Rydberg blockade on an 11-site patch of the triangular lattice, at detuning Δ = 0

11 atoms sit on a triangular grid of spacing 1 (dots are empty):
   .   .   1
 2   3   4
   5   6   7
 8   9  10
   .   .  11
A radius of 1.3 blockades 18 pairs: 1–4, 2–3, 2–5, 3–4, 3–5, 3–6, 4–6, 4–7, 5–6, 5–8, 5–9, 6–7, 6–9, 6–10, 7–10, 8–9, 9–10, 10–11. No such pair may be doubly excited. In units of half the Rabi frequency, H = −Σ σˣᵢ − Δk on the allowed configurations, where k counts excited atoms and Δ = 0. Bound the lowest energy E₀.

Bounds, including those on Hψ/ψ, ⟨k⟩ and the cliques' levels, are rounded outwards (lower ones down, upper ones up). Widths come from the printed bounds.

Keeping the blockade only inside the cliques {1}, {2,3,5}, {4,6,7}, {8,9}, {10,11} enlarges the space, which can only lower the energy. Each clique is then a superatom whose drive grows as √size, with lowest level −√3 > −1.733, −√2 > −1.415 and −√1 = −1, so E₀ ≥ −2×1.733 − 2×1.415 − 1 = −7.296.

Off-diagonal elements are ≤ 0, so E₀ ≥ min Hψ/ψ for any ψ > 0 (Barta). The N(k) configurations with k excitations leave at most F(k) atoms free to be excited. Take ψ = 0.7ᵏ. Then Hψ/ψ (last column) is lowest for an excited set that leaves the most free:
k | N | such a set | its free atoms | F | −k/0.7 − 0.7F ≥
0 | 1 | {} | {1…11} | 11 | −7.7
1 | 11 | {1} | {2,3,5…11} | 9 | −7.73
2 | 37 | {1,11} | {2,3,5…9} | 7 | −7.76
3 | 49 | {1,7,11} | {2,3,5,8,9} | 5 | −7.79
4 | 26 | {1,2,7,11} | {8,9} | 2 | −7.12
5 | 5 | {1,2,6,8,11} | {} | 0 | −7.15
So this ψ gives E₀ ≥ −7.79. From above, ψ = 0.65ᵏ weights the rows by N×0.4225ᵏ ≈ 1, 4.65, 6.60, 3.70, 0.828, 0.0673. The unrounded weights give ⟨k⟩ ≥ 1.935, so E₀ ≤ −(2/0.65)⟨k⟩ ≤ −5.95.

Now let ψ be any function of k. Barta gives E₀ ≥ −7.63 if every ratio r(k) = ψ(k+1)/ψ(k) has F(k)r(k) ≤ 7.63 − k/r(k−1). Rounding each down:
  r(0) = 7.63/11 → 0.693
  r(1) = (7.63 − 1/0.693)/9 → 0.687
  r(2) = (7.63 − 2/0.687)/7 → 0.674
  r(3) = (7.63 − 3/0.674)/5 → 0.635
  r(4) = (7.63 − 4/0.635)/2 → 0.665
and finally 7.63 − 5/0.665 ≈ 0.11 ≥ 0. This is a tridiagonal eigenproblem with squared off-diagonals (k+1)F(k) = 11, 18, 21, 20, 10. Rayleigh's upper bound replaces F(k) by its mean (k+1)N(k+1)/N(k), giving 11, 2²×37/11 ≈ 13.5, 3²×49/37 ≈ 11.9, 4²×26/49 ≈ 8.49, 5²×5/26 ≈ 4.81.

Or each excited atom brings its own factor:
atoms | neighbours | factor | true occupation ≈
1, 11 | 1: {4} | 0.87 | 0.43
2, 8 | 2: {3,5} | 0.68 | 0.28
7 | 7: {4,6,10} | 0.65 | 0.29
3, 9 | 3: {2,4,5,6} | 0.65 | 0.15
4, 10 | 4: {1,3,6,7} | 0.5 | 0.05
5 | 5: {2,3,6,8,9} | 0.34 | 0.03
6 | 6: {3,4,5,7,9,10} | 0.58 | 0.07
Of the 129 configurations, none is worse than the first of these three:
  none excited, all free: −2×0.87 − 2×0.68 − 3×0.65 − 2×0.5 − 0.34 − 0.58 ≥ −6.970
  {1,2,6,8,11} excited, none free: −2/0.87 − 2/0.68 − 1/0.58 ≥ −6.965
  {4,5,10} excited, none free: −2/0.5 − 1/0.34 ≥ −6.942
So E₀ ≥ −6.970, against −7.79 with one factor.

Barta's and Rayleigh's bounds, each optimized separately, with parameters counted after symmetry and widths relative to the 6.2718 that driving provably gains:
  ψ(k), from the two tridiagonal eigenvalues (5 parameters): [−7.6244, −5.9855], 26%
  a factor per excited atom (7 parameters): [−6.9538, −6.2566], 11%
  × a function of k (11 parameters): [−6.6575, −6.2601], 6.3%
  × a factor per free atom (16 parameters): [−6.3599, −6.2708], 1.4%
  × pair factors at distance 2 in the blockade graph (27 parameters): [−6.3151, −6.2714], 0.70%
  eigenvector (all 129 configurations): [−6.2719, −6.2718]

Eigenvectors also give E₀ ≥ −5.7537 at Δ = −0.25 and −6.8585 at 0.25. By concavity in Δ, the ground state's ⟨k⟩ lies between 4(6.2718 − 5.7537) = 2.0724 and 4(6.8585 − 6.2718) = 2.3468.